The equation of state of the extended Hubbard model on the two-leg ladder

Spin-½ electrons move on an infinite one-dimensional lattice with sites A and B in each cell. Each cell's bonds, with the far end's cell offset in brackets, are of two types:
  α (legs): A–A(1), B–B(1), with t = 1, V = 1
  β (rungs): A–B, with t = 0.5, V = 0.5
Each site has three bonds.

  H = Σ_bonds [−t T_ij + V n_i n_j] + Σ_sites U d_i,

with T_ij = Σ_σ (c†_iσ c_jσ + h.c.), n_i = n_i↑ + n_i↓ and d_i = n_i↑ n_i↓. Here U = 1. Let e(n) be the ground-state energy per site at n electrons per site. What do bounds on it prove about the chemical potential, the charge gap at n = 1/2 and phase separation?

Bounds are rounded outwards (lower ones down, upper ones up), and the lines' intercepts down; a tiny safety margin can shift even round values. Percentages come from the printed numbers.

Lower bounds come from Anderson's argument. In a symmetry-averaged state equivalent terms have equal means, so one cell of H − μ Σ n_i has the same mean as any cluster operator h with the same total coefficient for each type of term. That mean is at least the lowest level of h over all particle numbers. All sites are equivalent. The coefficients are optimized on the sites A0 A1 B1 A2, and then on A0 B0 A1 B1 A2 B2 A3 B3, there with T_ij and S_i·S_j allowed on further pairs (S_i the spin at i), in 4 s a point. Sites are named by position, so B1 is site B of cell 1. Upper bounds are from matrix-product states of bond dimension up to 56. The gap between the two is given relative to the energy that the upper bound gains over uncorrelated sites, filled at random so as to minimize just the on-site terms.

At n = 1/2, with sites numbered from 1 as listed, the coefficients on four sites, at μ = −0.39, round to
  h = −2(T_12 + T_24)/2 − 0.5 T_23 + 0.33(d_1 + d_4)/2 + 1.88 d_2 − 0.21 d_3 + 2(n_1 n_2 + n_2 n_4)/2 + 0.5 n_2 n_3 + 0.18(n_1 + n_4)/2 + 0.79 n_2 − 0.19 n_3.
With 0, 1, 2, … electrons the lowest levels are about 0.00, −1.12, −1.676, −1.627, −1.664, −1.22, −0.78, 5.51, 13.56. The proved minimum gives e ≥ [−1.6763 − 0.39]/2 ≥ −1.034.

The table's other lower bounds, including all those on 8 sites, come from separate certificates that are not shown. Unless stated otherwise, what follows uses the better lower bound in each row. Each certificate holds at every density, as a line of slope μ below e(n).
n | lower bound, 4 sites | lower bound, 8 sites | upper bound | uncorrelated sites | gap | the better bound's line
1/4 | −0.626 | −0.579 | −0.523 | 0.078 | 9.3% | −0.163 − 1.664n
1/2 | −1.034 | −0.773 | −0.692 | 0.313 | 8.1% | −0.597 − 0.353n
3/4 | −0.882 | −0.714 | −0.567 | 0.703 | 12% | −1.485 + 1.028n
1 | −0.339 | −0.237 | −0.125 | 1.250 | 8.1% | −3.315 + 3.078n
5/4 | 0.618 | 0.786 | 0.933 | 2.203 | 12% | −5.282 + 4.854n
3/2 | 1.966 | 2.227 | 2.308 | 3.313 | 8.1% | −7.303 + 6.353n
7/4 | 3.874 | 3.921 | 3.977 | 4.578 | 9.3% | −9.607 + 7.73n
Exactly, e(0) = 0 and e(2) = 6.

Since e is convex, its slopes on either side of n lie between those of any chords to a lower and a higher density. The best chords give:
  n = 1/4: μ ≥ (−0.579 − 0)/0.25 ≥ −2.32 and μ ≤ (−0.692 + 0.579)/0.25 ≤ −0.45
  n = 1/2: μ ≥ (−0.773 + 0.523)/0.25 ≥ −1.00 and μ ≤ (−0.567 + 0.773)/0.25 ≤ 0.83
  n = 3/4: μ ≥ (−0.714 + 0.692)/0.25 ≥ −0.09 and μ ≤ (−0.125 + 0.714)/0.25 ≤ 2.36
  n = 1: μ ≥ (−0.237 + 0.567)/0.25 ≥ 1.32 and μ ≤ (0.933 + 0.237)/0.25 ≤ 4.68
  n = 5/4: μ ≥ (0.786 + 0.125)/0.25 ≥ 3.64 and μ ≤ (2.308 − 0.786)/0.25 ≤ 6.09
  n = 3/2: μ ≥ (2.227 − 0.933)/0.25 ≥ 5.17 and μ ≤ (3.977 − 2.227)/0.25 ≤ 7.00
  n = 7/4: μ ≥ (3.921 − 2.308)/0.25 ≥ 6.45 and μ ≤ (6 − 3.921)/0.25 ≤ 8.32
The charge gap at n = 1/2, the jump of the slope, is at most 0.83 + 1.00 = 1.83. Chords cannot show that it is positive.

If two densities coexist, e is linear between them. That rules out these pairs, and any that enclose them:
  0 and 1/2: mixed with weights 1/2 and 1/2, they have energy at least −0.387, but e(1/4) ≤ −0.523;
  1/4 and 3/4: mixed with weights 1/2 and 1/2, they have energy at least −0.647, but e(1/2) ≤ −0.692;
  1/2 and 1: mixed with weights 1/2 and 1/2, they have energy at least −0.505, but e(3/4) ≤ −0.567;
  3/4 and 5/4: mixed with weights 1/2 and 1/2, they have energy at least 0.036, but e(1) ≤ −0.125;
  1 and 3/2: mixed with weights 1/2 and 1/2, they have energy at least 0.995, but e(5/4) ≤ 0.933;
  5/4 and 7/4: mixed with weights 1/2 and 1/2, they have energy at least 2.353, but e(3/2) ≤ 2.308;
  3/2 and 2: mixed with weights 1/2 and 1/2, they have energy at least 4.113, but e(7/4) ≤ 3.977.

At a given μ the density minimizes e − μn. A line a + sn and a trial value Φ of e − μn then require a + (s − μ)n ≤ Φ.
  At μ = 0 the state with n = 1/2 reaches −0.692, so n ≥ (−0.692 + 0.163)/(−1.664) ≥ 0.31 and n ≤ (−0.692 + 1.485)/1.028 ≤ 0.78.
  At μ = 2 the state with n = 1 reaches −2.125, so n ≥ (−2.125 + 1.485)/(1.028 − 2) ≥ 0.65 and n ≤ (−2.125 + 3.315)/(3.078 − 2) ≤ 1.11.
  At μ = 4 the state with n = 1 reaches −4.125, so n ≥ (−4.125 + 1.485)/(1.028 − 4) ≥ 0.88 and n ≤ (−4.125 + 7.303)/(6.353 − 4) ≤ 1.36.
  At μ = 6 the state with n = 3/2 reaches −6.692, so n ≥ (−6.692 + 5.282)/(4.854 − 6) ≥ 1.23 and n ≤ (−6.692 + 9.607)/(7.73 − 6) ≤ 1.69.